Weighted clusters for the spin-1 Heisenberg model on the triangle-decorated triangular lattice, J = (1, 0.4)

Spins 1 sit on the infinite triangular lattice with an extra site joined to both ends of every bond. Its 2D cell has four sites (A, B1 to B3), and A(1,0) is A shifted by (1,0) cells. Each cell's nine bonds form two symmetry classes:
class 1, J₁ = 1: A–A(1,0), A–A(0,1), A–A(1,−1) (original bonds, making a connected net)
class 2, J₂ = 0.4: A–B1, A–B1(1,−1), A–B2, A–B2(0,1), A–B3, A–B3(−1,0) (making a connected net)
H = Σ J Sᵢ·Sⱼ counts each bond once, with ħ = 1. Bound the ground-state energy per site, e.

Bounds are rounded outwards (lower ones down, upper ones up), and a tiny safety margin can shift even round values. Unless stated otherwise, gaps and percentages come from the printed numbers.

Let c₁, c₂ be the means of ⟨S·S⟩ over each class. Then e = 0.75 c₁ + 0.6 c₂. Adding angular momenta shows 3c₁ ≥ −3 on a triangle (A, A(1,0), A(0,1)) and c₁ + 2c₂ ≥ −3 on a triangle (A, B3, A(1,0)). Multiplying by 0.15 and 0.3 and summing gives e ≥ −1.3500.

Any state bounds e from above. These repeat a unit along the given cell vectors, perhaps with commuting or disjoint gates on top, so that interval arithmetic can evaluate them on the infinite lattice.
optimized unit | repeated by | e ≤
twelve unentangled spins | (1,1) (1,−2) | −0.675 + 10⁻⁶
twelve spins with 27 commuting gates exp(−iθSᶻSᶻ), one a bond, in local axes | (1,1) (1,−2) | −0.7486
one 10-site and two 1-site clusters | (1,1) (1,−2) | −0.7099
one 10-site and two 1-site clusters joined by one 3-site gate | (1,1) (1,−2) | −0.7303

For Anderson's cluster bound, spread one cell's total couplings, 3 for c₁ and 2.4 for c₂, over the matching terms in a cluster, to make an operator W. Averaged over its symmetry copies, ⟨W⟩ = 4e in the ground state, so e ≥ λ/4 for its lowest eigenvalue λ. The weights can be tuned, and other terms added with weights that cancel over equivalent places, since neither changes that average. These are six of 45 clusters tried with tuned weights, each the best trade-off of bound and simplicity in its size range, except V, picked as a weaker contrast:
I, a class-1 triangle with one of its 24 neighbours: A, A(1,0), A(0,1), B2(0,1)
II, a class-1 triangle with two of its 24 neighbours: A, A(1,0), A(0,1), B3, B1(1,0)
III, A with six of its twelve neighbours: A, B3(−1,0), A(−1,0), A(0,−1), A(−1,1), B1, B2
IV, a class-1 triangle with five of its 24 neighbours: A, A(1,0), A(0,1), B2(0,1), B3, B1(1,0), A(1,1), A(1,−1)
V, a class-1 bond with six of its 19 neighbours: A, A(1,0), A(0,1), A(1,−1), B3(1,0), B3(−1,0), A(−1,0), A(2,0)
VI, A with nine of its twelve neighbours: A, B3(−1,0), A(−1,0), A(0,−1), A(−1,1), B1, B2, A(0,1), A(1,−1), A(1,0)

The table has certified lower bounds on e, with the number of free weights in brackets. The gap is from a row's best bound to the best trial state's energy, relative to that energy's magnitude, 0.7486.
cluster | sites | bonds by class | equal weights | tuned weights | added pair terms | added four-site terms | gap | seconds
I | 4 | 3+2 | −1.4001 | −1.1136 (1) | −1.0591 (2) | none free | 41% | <0.1
II | 5 | 3+4 | −1.0926 | −1.0275 (2) | −1.0151 (4) | −1.0150 (5) | 36% | 0.2
III | 7 | 5+6 | −1.0625 | −0.9311 (5) | −0.9159 (12) | −0.9080 (21) | 21% | 0.7
IV | 8 | 7+6 | −1.0811 | −0.9237 (5) | −0.9115 (18) | −0.9077 (64) | 21% | 13
V | 8 | 7+4 | −1.1700 | −1.0649 (3) | −1.0016 (8) | −1.0015 (9) | 34% | 1
VI | 10 | 12+6 | −1.1583 | −0.8895 (9) | −0.8646 (36) | not run | 15% | 38
On VI, tuned weights close 66% of the gap from −1.1583 and added pair terms 6.1%. The 7 sites of III beat the 8 of V by 0.0935.

Number the sites of VI from 1 to 10. Each row's terms share its weight evenly.
for | terms | equal weight | mean in a ground state of that W | tuned weight
c₁ | 1–3 | 0.25 | −0.240 | 0.57
c₁ | 1–4, 1–5 | 0.5 | 0.596 | 1.14
c₁ | 1–8, 1–9 | 0.5 | −0.755 | 0.45
c₁ | 1–10 | 0.25 | 0.540 | 0.23
c₁ | 3–4, 3–5 | 0.5 | −1.001 | 0.23
c₁ | 4–9, 5–8 | 0.5 | −1.169 | 0.21
c₁ | 8–10, 9–10 | 0.5 | −1.433 | 0.17
c₂ | 1–2 | 0.4 | −0.770 | 0.48
c₂ | 1–6, 1–7 | 0.8 | −1.097 | 0.97
c₂ | 2–3 | 0.4 | −1.219 | 0.31
c₂ | 4–7, 5–6 | 0.8 | −1.442 | 0.64
Equal weights let c₁ be −1.433 on 8–10 but 0.596 on the equivalent 1–4. Tuning gives these two terms the weights 0.085 and 0.57, and both means become −0.561 in a mixture of the tuned W's lowest states. For total Sᶻ = 1, 2, 3, 4, 5, W's lowest levels are −3.5581, −3.5581, −3.5581, −3.5580, −3.4868, and no other sector goes below the least of them. With these rounded weights, interval Cholesky factorization proves W ≥ −3.5581, so e ≥ −0.8896. The table's −0.8895 comes from a separate certificate, with the weights tuned to seven decimals.

That optimum still tells apart operators that the lattice makes equivalent. Added terms equalize the sets (a), (b) and (c) in turn, each the best of up to four tried, using twelve of the 27 further free weights.
set | added terms | mean just before its turn | weight
(a) | (S·S)² on 1–2 | 1.707 | 0.07
(a) | (S·S)² on 1–6, 1–7 | 1.701 | 0.17
(a) | (S·S)² on 2–3 | 1.252 | −0.08
(a) | (S·S)² on 4–7, 5–6 | 1.269 | −0.16
(b) | (S·S)² on 1–3 | 1.585 | −0.04
(b) | (S·S)² on 1–4, 1–5 | 1.567 | −0.1
(b) | (S·S)² on 1–8, 1–9 | 1.614 | 0.11
(b) | (S·S)² on 1–10 | 1.590 | 0.02
(b) | (S·S)² on 3–4, 3–5 | 1.645 | 0.06
(b) | (S·S)² on 4–9, 5–8 | 1.584 | 0
(b) | (S·S)² on 8–10, 9–10 | 1.425 | −0.05
(c) | S·S on 3–8, 3–9 | 0.856 | −0.04
(c) | S·S on 4–5 | 0.813 | −0.11
(c) | S·S on 4–10, 5–10 | 0.872 | 0.06
(c) | S·S on 8–9 | 0.927 | 0.09
The eleven earlier weights are now 0.49, 1.02, 0.66, 0.35, 0.13, 0.15, 0.2, 0.54, 1.11, 0.25, 0.5. With this rounding, W ≥ −3.4672, so e ≥ −0.8668, a gain of 0.0228. With unrounded weights, the three steps bring 82.2%, 10.4% and 7.4% of the gain. The table's −0.8646 comes from a separate certificate, with all 36 free weights tuned to seven decimals.

The best lower bound is the table's entry for VI with added pair terms, whose certificate isn't printed. So −0.8646 ≤ e ≤ −0.7486, which is 0.0736 to 0.1896 below the unentangled state's −0.675.
uncertified mean | optimum of cluster VI | best trial state | difference × coefficient in e
c₁ | −0.5848 | −0.5533 | 0.0236
c₂ | −0.7098 | −0.5562 | 0.0922
The last column adds up to 0.1158, which differs from cluster VI's gap of 0.1160 owing to rounding.

Retuning cluster IV, without added terms, at other values of J₂ gives these bounds, beside its uncertified means:
J₂ | e ≥ | c₁ | c₂
−0.2 | −0.6883 | −0.73 | 0.46
0 | −0.5708 | −0.76 | 0.01
0.2 | −0.7160 | −0.70 | −0.63
0.6 | −1.1644 | −0.52 | −0.86
0.8 | −1.4386 | −0.37 | −0.97
1.2 | −2.0835 | 0.06 | −1.18
Used as a trial state at another J₂, the original ground state has energy e + (1.5 c₂)(J₂ − 0.4), which can't be below that row's bound. Since e ≤ −0.7486, J₂ = 1.2 gives c₂ ≥ (−2.0835 + 0.7486)/1.2 ≥ −1.113 and J₂ = 0 gives c₂ ≤ (−0.5708 + 0.7486)/(−0.6) ≤ −0.296.